A spin-7 Bose gas with collision energies 5, 3, 0, 8, 6, 6, 3, 4: bounds for all particle numbers

N bosons of spin f = 7 share one spatial mode, so each has 15 states. With n_F the number of pairs of total spin F = 0, 2, 4, 6, 8, 10, 12, 14,
H = 5 n₀ + 3 n₂ + 8 n₆ + 6 n₈ + 6 n₁₀ + 3 n₁₂ + 4 n₁₄.
Bound the ground-state energy E_N for every N, and the energy per pair e = lim 2E_N/N².

Bounds are rounded outwards (lower ones down, upper ones up), and the certificate's constant and x_F terms down. Gaps and percentages come from the printed numbers, and pair fractions are rounded to sum to 1.

The energy per pair is linear in the fractions x_F of pairs with each F, and any condensate bounds it from above. In one Zeeman state the x_F are squared Clebsch–Gordan coefficients, and the energies are about 4 for |7⟩, 3.519 for |6⟩, 4.437 for |5⟩, 4.704 for |4⟩, 5.269 for |3⟩, 4.113 for |2⟩, 4.173 for |1⟩ and 4.294 for |0⟩. The lowest has x = (0, 0, 0, 0, 0, 0, 13/27, 14/27). Among all superpositions of two Zeeman states, the following have the two lowest interior minima. The state √p |7⟩ + √(1 − p) |−7⟩ has at most 4 p² + 4 (1 − p)² + 5.7216 p(1 − p), which is at most 3.431 at p = 1/2. The state √p |7⟩ + √(1 − p) |−6⟩ has at most 4 p² + (95/27) (1 − p)² + 6.6902 p(1 − p), which is at most 3.483 at p = 0.209. A search over all 15 amplitudes finds nothing below the best of these, so e ≤ 3.431, with x ≈ (0.06667, 0.22304, 0.15495, 0.04796, 0.00694, 0.00043, 0.00001, 0.50000).

For k = 1, …, 14, the rank-k multipole's square, N + 2 Σ R_k(F) n_F with the 6j symbol R_k(F) = 15{7 7 F; 7 7 k}, isn't negative. So G_k = Σ R_k(F) x_F ≥ −1/(N − 1), which tends to 0. Minimizing over the x_F under such conditions bounds e from below. Start from e ≥ 0 at x₄ = 1, and each time impose the violated one that gains most. Only the closest runners-up are named, and bounds come from the unrounded minima.
1. G₁ = (−56 x₀ − 53 x₂ − 46 x₄ − 35 x₆ − 20 x₈ − x₁₀ + 22 x₁₂ + 49 x₁₄)/56 is −23/28 there. Imposing G₁ ≥ 0 gives e ≥ 1.936, at x₄ = 49/95 and x₁₄ = 46/95. In its place, G₆ (which was −0.43) would give 1.505, G₉ (which was −0.28) would give 1.144 and G₁₁ (which was −0.23) would give 1.005.
2. G₁₁ ≈ −x₀ + 0.4559 x₂ − 0.2299 x₄ − 0.0426 x₆ + 0.3713 x₈ + 0.1123 x₁₀ + 0.0069 x₁₂ + 5×10⁻⁵ x₁₄ is −0.119 there. Imposing G₁₁ ≥ 0 gives e ≥ 2.354, at x₂ ≈ 0.098, x₄ ≈ 0.215 and x₁₂ ≈ 0.687. In its place, G₁₂ (which was −0.093) would give 2.288, G₉ (which was −0.14) would give 2.148 and G₆ (which was −0.20) would give 1.992.
3. G₁₂ ≈ x₀ − 0.2668 x₂ − 0.1796 x₄ + 0.4002 x₆ + 0.2117 x₈ + 0.0296 x₁₀ + 0.0011 x₁₂ + 5×10⁻⁶ x₁₄ is −0.064 there. Imposing G₁₂ ≥ 0 gives e ≥ 2.791, at x₀ ≈ 0.008, x₄ ≈ 0.223, x₈ ≈ 0.148 and x₁₂ ≈ 0.621. In its place, G₃ (which was −0.41) would give 2.475.
4. G₃ = (−18564 x₀ − 12867 x₂ − 2549 x₄ + 6405 x₆ + 7890 x₈ + 81 x₁₀ − 8567 x₁₂ + 8281 x₁₄)/18564 is −0.262 there. Imposing G₃ ≥ 0 gives e ≥ 2.978, at x₀ ≈ 0.009, x₄ ≈ 0.282, x₈ ≈ 0.194, x₁₂ ≈ 0.291 and x₁₄ ≈ 0.224. In its place, G₄ (which was −0.15) would give 2.864.
5. G₉ ≈ −x₀ + 0.4508 x₂ − 0.2781 x₄ + 0.2069 x₆ − 0.2348 x₈ + 0.3669 x₁₀ + 0.0921 x₁₂ + 0.0015 x₁₄ is −0.106 there. Imposing G₉ ≥ 0 gives e ≥ 3.337, at x₄ ≈ 0.104, x₆ ≈ 0.015, x₈ ≈ 0.058, x₁₂ ≈ 0.422 and x₁₄ ≈ 0.401. In its place, G₄ (which was −0.040) would give 3.017.
All 14 now hold. As Σ x_F = 1,
5 x₀ + 3 x₂ + 8 x₆ + 6 x₈ + 6 x₁₀ + 3 x₁₂ + 4 x₁₄ ≥ 3.3377 + 2.57 G₁₁ + 8.893 G₁₂ + 1.472 G₃ + 3.409 G₉ + 0.2203 x₀ + 0.3469 x₂ + 0.8534 x₁₀,
so for every N, 3.3377 N(N − 1) − 16.344 N ≤ 2E_N ≤ 3.431 N(N − 1). This certificate is rounded.

Unrounded, the best condensate has, for k ≤ 8, G₁ = 0, G₂ ≈ 0.67, G₃ = 0, G₄ ≈ 0.26, G₅ = 0, G₆ ≈ 0.055, G₇ = 0, G₈ ≈ 0.0061. With its energy rounded up to 3.431, the excess of 0.0933 over 3.3377 comes from the certificate's terms (multiplier times value in the unrounded state), led by 0.3469·0.223 for x₂ (83%) and 0.2203·0.0667 for x₀ (16%). The other 1% is rounding and smaller terms.

Any q of the bosons have at least the q-particle ground energy, so that energy per pair also bounds e. It can be taken for the plain H, or after subtracting the best multiples of the G_k.
q | levels | e ≥, plain | e ≥, with G_k | gap | time
2 | 8 | 0.000 | 3.337 | 8.6% | 2 ms
3 | 32 | 1.891 | 3.339 | 8.4% | 0.2 s
4 | 126 | 2.243 | 3.345 | 7.9% | 1 s
Gaps are shares of 181/40 − 3.431, the gain over the mean pair energy. So 3.345 ≤ e ≤ 3.431, with the lower bound from the row q = 4, whose own certificate isn't printed. With the energy capped at that upper bound, the linear program proves that the optimal condensate has a spin per boson, √(56 G₁), of at most 5.62.

At finite N, the bounds on E_N are:
N | ≥ (same certificate) | ≥ (linear program at this N) | ≤ (diagonalization) | ≤ (condensate)
4 | −12.7 | 6.9 | 13.5 | 20.6
5 | −7.5 | 13.5 | 26.0 | 34.4
6 | 1.0 | 22.2 | 39.8 | 51.5
8 | 28.0 | 45.5 | 82.5 | 96.1